A wire network of five cells at flux 1/4 per square

· 1 2 ·
· 2 2 ·
3 2 4 5

Equal digits mark the unit squares of one cell, and thin wires follow the cells' outlines. With f = 1/4 flux quanta per square, bound the lowest eigenvalue λ of (−i d/ds − a)², where a is the vector potential along a wire and junctions are Kirchhoff. In a superconductor, λ sets the Little–Parks shift of Tc.

Bounds are rounded outwards (lower ones down, upper ones up). Percentages come from the printed bounds.

From the picture's lower left corner, the junctions are at A(2, 3), B(1, 2), C(1, 1), D(3, 1), E(1, 0), F(2, 0), G(3, 0). A ring of length P whose flux is δ from an integer costs at least (2πδ/P)². Share out each wire's kinetic energy among rings:

cells enclosed | wires | P | flux | level | share | share×level ≥
1 | AB AB′ | 4 | 1/4 | π²/64 | 1/2 | 0.0771
3 | CE CE′ | 4 | 1/4 | π²/64 | 1/2 | 0.0771
5 | DG DG′ | 4 | 1/4 | π²/64 | 1/4 | 0.0385
4, 5 | DF DG′ FG | 6 | 1/2 | π²/36 | 1/4 | 0.0685
1, 2, 3 | AB′ AD BC CE′ DF EF | 12 | 3/2 | π²/144 | 1/4 | 0.0171
1, 2, 4 | AB′ AD BC CE DG EF FG | 10 | 3/2 | π²/100 | 1/4 | 0.0246
2, 3, 4 | AB AD BC CE′ DG EF FG | 12 | 3/2 | π²/144 | 1/4 | 0.0171
2, 4, 5 | AB AD BC CE DG′ EF FG | 12 | 3/2 | π²/144 | 1/4 | 0.0171

No wire's shares may exceed 1 in all, and each wire collects share×level from every ring through it. The phase θ is for later.

wire | cells beside it | ℓ | θ = 2πf∫x dy | share used | cost per probability
AB | 1, 2 | 2 | −π | 1 | 0.0771 + 0.0171 + 0.0171 = 0.1113
AB′ | 1 | 2 | −π/2 | 1 | 0.0771 + 0.0171 + 0.0246 = 0.1188
AD | 2 | 3 | −3π | 1 | 0.0171 + 0.0246 + 0.0171 + 0.0171 = 0.0759
BC | 2 | 1 | −π/2 | 1 | 0.0171 + 0.0246 + 0.0171 + 0.0171 = 0.0759
CE | 2, 3 | 1 | −π/2 | 1 | 0.0771 + 0.0246 + 0.0171 = 0.1188
CE′ | 3 | 3 | 0 | 1 | 0.0771 + 0.0171 + 0.0171 = 0.1113
DF | 2, 4 | 2 | −π | 1/2 | 0.0685 + 0.0171 = 0.0856
DG | 4, 5 | 1 | −3π/2 | 3/4 | 0.0385 + 0.0246 + 0.0171 = 0.0802
DG′ | 5 | 3 | −2π | 3/4 | 0.0385 + 0.0685 + 0.0171 = 0.1241
EF | 2 | 1 | 0 | 1 | 0.0171 + 0.0246 + 0.0171 + 0.0171 = 0.0759
FG | 4 | 1 | 0 | 1 | 0.0685 + 0.0246 + 0.0171 + 0.0171 = 0.1273

The cheapest wire bounds the whole, so λ ≥ 0.0759, set by AD, BC and EF. From above, London's trial state has constant modulus. If its phase winds (0, 1, 0, 0, 0) times around the cells, its loop currents 2πj obey Kirchhoff's equations, with lengths as resistances and winding − flux as the source:

4j₁ − 2j₂ = −1/4
−2j₁ + 10j₂ − j₃ − 2j₄ = 1 − 1
−j₂ + 4j₃ = −1/4
−2j₂ + 4j₄ − j₅ = −1/4
−j₄ + 4j₅ = −1/4

Thus j ≈ (−0.08555, −0.04610, −0.07402, −0.10792, −0.08948), and Σj×(right side) ≈ 0.08924. Times 4π², over the total length 20, this gives λ ≤ 0.1762. The windings (0, 2, 0, 0, 0) give the next-lowest value, 0.2511.

Solving on each wire gives an exact count. The levels below k² number Σ⌊kℓ/π⌋ plus the negative pivots of the Hermitian matrix with diagonal Σ cot kℓ and off-diagonals −Σexp(iθ)/sin kℓ.

Here every kℓ is below π, so only the pivots count.

k | pivots, A to G | count
0.3978 | 2.36, 2.68, 2.67, 3.07, 1.95, 1.17, 0.0089 | 0
0.3979 | 2.35, 2.67, 2.66, 3.07, 1.95, 1.16, −0.0067 | 1

The count gives 0.158244 ≤ λ ≤ 0.158325. The rings reach 48% of that upper bound, and London's exceeds it by 11%.

The three methods at this and other fields:

flux f | rings' bound, best shares | λ | London's bound | windings
1/12 | 0.0365 | 0.0651 to 0.0652 | 0.0684 | (0, 0, 0, 0, 0)
1/6 | 0.0354 | 0.0641 to 0.0642 | 0.0664 | (0, 1, 0, 0, 0)
1/4 | 0.0806 | 0.158244 to 0.158325 | 0.177 | (0, 1, 0, 0, 0)
1/3 | 0.0420 | 0.228 to 0.229 | 0.266 | (0, 2, 0, 0, 0)
5/12 | 0.0880 | 0.290 to 0.291 | 0.382 | (0, 2, 0, 0, 1)
1/2 | 0.0945 | 0.320 to 0.321 | 0.446 | (0, 2, 1, 1, 0)